Effective mass along ∇z from the ground state's density, in a rhombohedral lattice with space group R3

In the infinite continuum, H = −∇² + (∇²√ρ)/√ρ has ground state √ρ, where

ρ = 1 + 0.25 C₁ − 0.15 C₂ + 0.2 C₃
C₁ = sin 3z
C₂ = cos(x + z) + cos(y − z) + cos(x − y − z)
C₃ = sin(2x − y) − sin(x − 2y) − sin(x + y)

The coordinates are the phases of the reciprocal basis vectors, in which ∇² = ∂x² + ∂x∂y + ∂y² + 0.1∂z². For small k along ∇z the lowest band is φ|k|². Bound φ = m/m*, which is also a mean-field condensate's superfluid fraction at this density.

Bounds are rounded outwards (lower ones down, upper ones up). Percentages come from the printed numbers.

For periodic u, the state √ρ exp(iκ(z + u)) has energy κ²J, where J = ⟨ρ|∇(z + u)|²⟩ is a mean over the cell. The best u is exact to order κ², so φ = min J/0.1. Subdividing the cell proves 0.19 ≤ ρ ≤ 1.81, so φ ≥ 0.19. By Cauchy–Schwarz, any conserved current also gives a lower bound. A uniform one gives φ ≥ 1/⟨1/ρ⟩ ≥ 0.84, and straight streamlines (Leggett) the mean of each line's harmonic mean, φ ≥ 0.92. At fixed z, ρ averages to 1 + 0.25 sin 3z, so the best u(z) gives the harmonic mean of that, φ ≤ 0.969.

Any u has a residual r = ∇·ρ∇(z + u), and correcting it would lower J by exactly ⟨r (−∇·ρ∇)⁻¹ r⟩. Replacing ρ there by its extremes puts the minimum between J − R/0.19 and J − R/1.81, where R = ⟨r (−∇²)⁻¹ r⟩. These eleven waves are needed, with −∇²f = tf:

wave | t | mean square
f₁ = cos 3z | 0.9 | 1/2
f₂ = sin(x + z) − sin(y − z) − sin(x − y − z) | 1.1 | 3/2
f₃ = cos(x − 2z) + cos(y + 2z) + cos(x − y + 2z) | 1.4 | 3/2
f₄ = sin(x − 2z) − sin(y + 2z) − sin(x − y + 2z) | 1.4 | 3/2
f₅ = cos(x + 4z) + cos(y − 4z) + cos(x − y − 4z) | 2.6 | 3/2
f₆ = sin 6z | 3.6 | 1/2
f₇ = sin(2x − y + 3z) − sin(x − 2y − 3z) − sin(x + y − 3z) | 3.9 | 3/2
f₈ = sin(2x − y − 3z) − sin(x − 2y + 3z) − sin(x + y + 3z) | 3.9 | 3/2
f₉ = sin(2x + 2z) − sin(2y − 2z) − sin(2x − 2y − 2z) | 4.4 | 3/2
f₁₀ = cos(3x − y + z) + cos(2x − 3y − z) + cos(x + 2y − z) | 7.1 | 3/2
f₁₁ = cos(3x − 2y − z) + cos(2x + y + z) + cos(x − 3y + z) | 7.1 | 3/2

∇z·∇C₁ = 0.3 f₁, ∇z·∇C₂ = −0.1 f₂ and ∇z·∇C₃ = 0. So u = 0 has r = 0.075 f₁ + 0.015 f₂ and R = 0.075²×(1/2)/0.9 + 0.015²×(3/2)/1.1 ≈ 0.003432, giving 0.819 ≤ φ ≤ 0.982, which gains nothing from below. Next vary u in f₁ and f₂.

−∇·(C₁∇f₁) = (9/10) f₆
−∇·(C₂∇f₁) = (3/10) f₃ + (3/5) f₅
−∇·(C₃∇f₁) = (9/20) f₇ + (9/20) f₈
−∇·(C₁∇f₂) = (2/5) f₃ − (7/10) f₅
−∇·(C₂∇f₂) = −(7/10) f₄ + (11/10) f₉
−∇·(C₃∇f₂) = −(13/10) f₁₀ + (13/10) f₁₁

With coefficients c₁ and c₂, J = 0.1 − 0.075 c₁ − 0.045 c₂ + 0.45 c₁² + 1.65 c₂². Near its minimum, u = 0.083 f₁ + 0.014 f₂ has J ≈ 0.09657 and
r = 0.0003 f₁ − 0.0004 f₂ + 0.002335 f₃ − 0.00147 f₄ + 0.00992 f₅ − 0.018675 f₆ − 0.00747 f₇ − 0.00747 f₈ + 0.00231 f₉ + 0.00364 f₁₀ − 0.00364 f₁₁.
Then R ≈ 0.000164 (its largest parts being 35% from f₅, 30% from f₆ and 13% from f₇), so 0.9570 ≤ φ ≤ 0.9648. The best u has the symmetry of ∇z·∇ρ, and all such waves up to a cutoff give:

symmetrized waves in u | J/0.1 ≤ | φ ≥ | φ ≤ | width/(1 − φ) | time
4 with t ≤ 1.1 | 0.9657 | 0.9570 | 0.9648 | 22% | 13 ms
10 with t ≤ 3 | 0.9651 | 0.9593 | 0.9645 | 14% | 4 ms
24 with t ≤ 5.6 | 0.96400 | 0.96292 | 0.96388 | 2.6% | 4 ms
56 with t ≤ 9.5 | 0.96379 | 0.96356 | 0.96377 | 0.58% | 11 ms
126 with t ≤ 17.1 | 0.963737 | 0.963703 | 0.963734 | 0.085% | 18 ms
282 with t ≤ 29.6 | 0.9637289 | 0.9637251 | 0.9637285 | 0.0094% | 23 ms
446 with t ≤ 40.1 | 0.96372800 | 0.96372724 | 0.96372792 | 0.0019% | 62 ms

So 1.03763726 ≤ m*/m ≤ 1.03763800. Second order in ρ − 1 gives 1 − 0.003432/0.1, which is provably too high, by about 5.4% of 1 − φ. Along ∇x, φ lies in [0.9495, 0.9504], so that direction is heavier.

Changing the modulation gives:

ρ | second order | certified φ
1 + 0.125 C₁ − 0.075 C₂ + 0.1 C₃ | 0.9914 | [0.9913, 0.9914]
1 − 0.15 C₂ + 0.2 C₃ | 0.9969 | [0.9968, 0.9969]
1 + 0.25 C₁ + 0.2 C₃ | 0.9688 | [0.9677, 0.9678]
1 + 0.25 C₁ − 0.15 C₂ | 0.9657 | [0.9643, 0.9644]